Handy–Bessis bounds for the potential 3/r − 0.5r + r² (three dimensions, ℓ = 0)

A particle in three dimensions has H = p² + V(r), with V = 3/r − 0.5r + r² and ħ = 2m = 1. Its angular momentum is ℓ = 0. Bound the lowest level of this sector, E₀.

Bounds, including derived ones, are rounded outwards (lower ones down, upper ones up). Widths and widening factors come from the printed numbers, and keep two significant digits.

The reduced radial function u obeys −u″ + Uu = Eu, with U = V, and vanishes at the origin like r. The lowest state has no node, so μₜ = ∫rᵗ Gu dr, with G = r, are the moments of a positive measure. For a test function Gh, (H − E)Gh = GR with
  R = −h″ − 2r⁻¹h′ + (r² − 0.5r + 3r⁻¹ − E)h.
At E = E₀, ∫GRu dr = 0. Taking h = rᵗ gives
  μₜ₊₂ − 0.5μₜ₊₁ − Eμₜ + 3μₜ₋₁ − t(t + 1)μₜ₋₂ = 0
With μ₀ = 1, in terms of E, μ₁ and μ₋₁,
  μ₂ = E + 0.5μ₁ − 3μ₋₁
  μ₃ = −3 + 0.5E + 0.25μ₁ + Eμ₁ + 0.5μ₋₁
  μ₄ = 4.5 + 0.25E + E² − 2.875μ₁ + Eμ₁ + 0.25μ₋₁ − 3Eμ₋₁
  μ₅ = (36 − 94E + 16E² + 145μ₁ + 12Eμ₁ + 16E²μ₁ + 146μ₋₁ − 16Eμ₋₁)/16

Their Hankel matrix must be positive, also when weighted by r⁻¹. For instance,
  μ₂ − μ₁² = E + 0.5μ₁ − 3μ₋₁ − μ₁² ≥ 0
  μ₁μ₃ − μ₂² = −E² − 3μ₁ − 0.5Eμ₁ + 6Eμ₋₁ + Eμ₁² + 3.5μ₁μ₋₁ − 9μ₋₁² ≥ 0
Where that fails, some h has R > 0, which the integral above forbids at E₀. At E = 4,
  h = r² − 8r + 17
  h′ = 2r − 8
  h″ = 2
  R = r⁴ − 8.5r³ + 17r² + 26.5r − 98 + 67r⁻¹
R is positive for r > 0, with minimum 0.78 at r ≈ 1.38. As h > 0 too, the local energy E + R/h exceeds E, and E₀ > 4 (Barta).
At E = 5.7,
  h = r⁴ − 10r³ + 35r² − 45.2r + 10
  h′ = 4r³ − 30r² + 70r − 45.2
  h″ = 12r² − 60r + 70
  R = r⁶ − 10.5r⁵ + 34.3r⁴ − 2.7r³ − 216.9r² + 477.64r − 402.6 + 120.4r⁻¹
R is positive for r > 0, with minimum 0.12 at r ≈ 2.24. Here h changes sign at r ≈ 0.276 and 2.87. Kept only where h < 0, so that hR < 0, the test function is a trial state of energy below E, so E₀ < 5.7.
The table has the best bounds found as more moments are used, each with an exactly checked h. Diagonalization guides the search for E. The interval's width is relative to the first excitation energy in this sector, E₁ − E₀ ≈ 3.49.

moments up to | matrix size | E₀ | width | seconds
r² | 2 | ≥ 3.3 | — | 0.02
r⁴ | 3 | ≥ 4.2 | — | 0.04
r⁶ | 4 | [4.5, 5.54] | 0.30 | 0.04
r⁸ | 5 | [5.02, 5.53] | 0.15 | 0.05
r¹⁰ | 6 | [5.06, 5.171] | 0.032 | 0.06
r¹² | 7 | [5.111, 5.128] | 0.0049 | 0.06
r¹⁴ | 8 | [5.1204, 5.1249] | 0.0013 | 0.08
r¹⁶ | 9 | [5.1204, 5.12143] | 3.0×10⁻⁴ | 0.08
r²⁰ | 11 | [5.1211349, 5.121158] | 6.6×10⁻⁶ | 0.1
r²⁴ | 13 | [5.12113952, 5.12114036] | 2.4×10⁻⁷ | 0.1

With moments up to r¹⁰: leaving out the matrix weighted by r⁻¹ widens the interval to [−1.1, 12.0], by a factor of 120. Any positive factor may multiply both the measure and the test function, which changes the recursion. With moments up to r¹⁰, and factors scaled to the diagonalized state's size:

factor | E₀ | width
exp(−0.4r) | [5.071, 5.133] | 0.018
exp(−r) | [5.110, 5.155] | 0.013
exp(−3r) | [5.1169, 5.148] | 0.0089
exp(−0.1r²) | [5.097, 5.1252] | 0.0081
exp(−0.3r²) | [5.12093, 5.1220] | 3.1×10⁻⁴
exp(−0.8r²) | ≤ 5.129 | —

With the factor exp(−0.3r²),
  R = −h″ + (1.2r − 2r⁻¹)h′ + (0.64r² − 0.5r + 1.8 + 3r⁻¹ − E)h
  0.64μₜ₊₂ − 0.5μₜ₊₁ + [0.6(2t + 3) − E]μₜ + 3μₜ₋₁ − t(t + 1)μₜ₋₂ = 0
At E = 5.105,
  h = r⁴ − 6.1r³ + 5r² + 16.1r + 11.8
  h′ = 4r³ − 18.3r² + 10r + 16.1
  h″ = 12r² − 36.6r + 10
  R = 0.64r⁶ − 4.404r⁵ + 7.745r⁴ + 9.0045r³ − 43.323r² + 48.4095r − 20.699 + 3.2r⁻¹
R is positive for r > 0, with minimum 0.018 at r ≈ 1.49. Also h > 0, so E₀ > 5.105.
At E = 5.123,
  h = r⁶ − 8.6r⁵ + 16r⁴ + 32.1r³ − 26.6r² − 224.6r − 149
  h′ = 6r⁵ − 43r⁴ + 64r³ + 96.3r² − 53.2r − 224.6
  h″ = 30r⁴ − 172r³ + 192r² + 192.6r − 53.2
  R = 0.64r⁸ − 6.004r⁷ + 18.417r⁶ − 7.4782r⁵ − 77.242r⁴ + 184.4477r³ − 182.2082r² + 86.3258r − 19.073 + 2.2r⁻¹
R is positive for r > 0, with minimum 0.019 at r ≈ 0.960. Here h changes sign at r ≈ 4.09, so E₀ < 5.123.

moments up to | E₀ with this factor | width | seconds
r² | ≥ 4.4 | — | 0.02
r⁴ | [4.5, 5.27] | 0.22 | 0.03
r⁶ | [5.109, 5.25] | 0.040 | 0.03
r⁸ | [5.110, 5.1227] | 0.0036 | 0.03
r¹⁰ | [5.12093, 5.1220] | 3.1×10⁻⁴ | 0.03
r¹² | [5.121095, 5.121158] | 1.8×10⁻⁵ | 0.04
r¹⁴ | [5.1211386, 5.1211420] | 9.7×10⁻⁷ | 0.05
r¹⁶ | [5.12113977, 5.12113994] | 4.9×10⁻⁸ | 0.07

E₀ is concave in the coefficient of r in V, with slope ⟨r⟩. The same method gives E₀ ≥ 4.8167356 at −0.7 and E₀ ≥ 5.4193615 at −0.3. The chords to E₀ ≤ 5.12113994 at −0.5 put ⟨r⟩ in [1.491, 1.523], and diagonalization gives 1.506.

Let E* be the lowest level for ℓ = 1. With test functions r² exp(−0.3r²) h,
  R = −h″ + (1.2r − 4r⁻¹)h′ + (0.64r² − 0.5r + 3 + 3r⁻¹ − E)h
  0.64μₜ₊₂ − 0.5μₜ₊₁ + [0.6(2t + 5) − E]μₜ + 3μₜ₋₁ − t(t + 3)μₜ₋₂ = 0
  μ₂ = (−150 + 50E + 25μ₁ − 150μ₋₁)/32
  μ₃ = (−8550 + 1250E − 6095μ₁ + 1600Eμ₁ + 2650μ₋₁)/1024
  μ₄ = (1594250 − 640750E + 80000E² − 521975μ₁ + 80000Eμ₁ + 1362250μ₋₁ − 240000Eμ₋₁)/32768
At E = 6.21,
  h = r⁴ − 4r³ − 10r² + 35r + 48
  h′ = 4r³ − 12r² − 20r + 35
  h″ = 12r² − 24r − 20
  R = 0.64r⁶ − 3.06r⁵ − 2.81r⁴ + 28.84r³ − 18.68r² − 52.35r + 50.92 + 4r⁻¹
R is positive for r > 0, with minimum 0.15 at r ≈ 1.55. Also h > 0, so E* > 6.21.
At E = 6.35,
  h = r⁴ − 20r³ + 140r² − 270r − 100
  h′ = 4r³ − 60r² + 280r − 270
  h″ = 12r² − 120r + 280
  R = 0.64r⁶ − 13.3r⁵ + 101.05r⁴ − 244.8r³ − 150r² + 1410.5r − 1875 + 780r⁻¹
R is positive for r > 0, with minimum 2.6 at r ≈ 2.34. Here h changes sign at r ≈ 3.75, so E* < 6.35.
Moments up to r¹⁶ put E* in [6.25927030, 6.25927047], and E* − E₀ in [1.13813036, 1.13813070].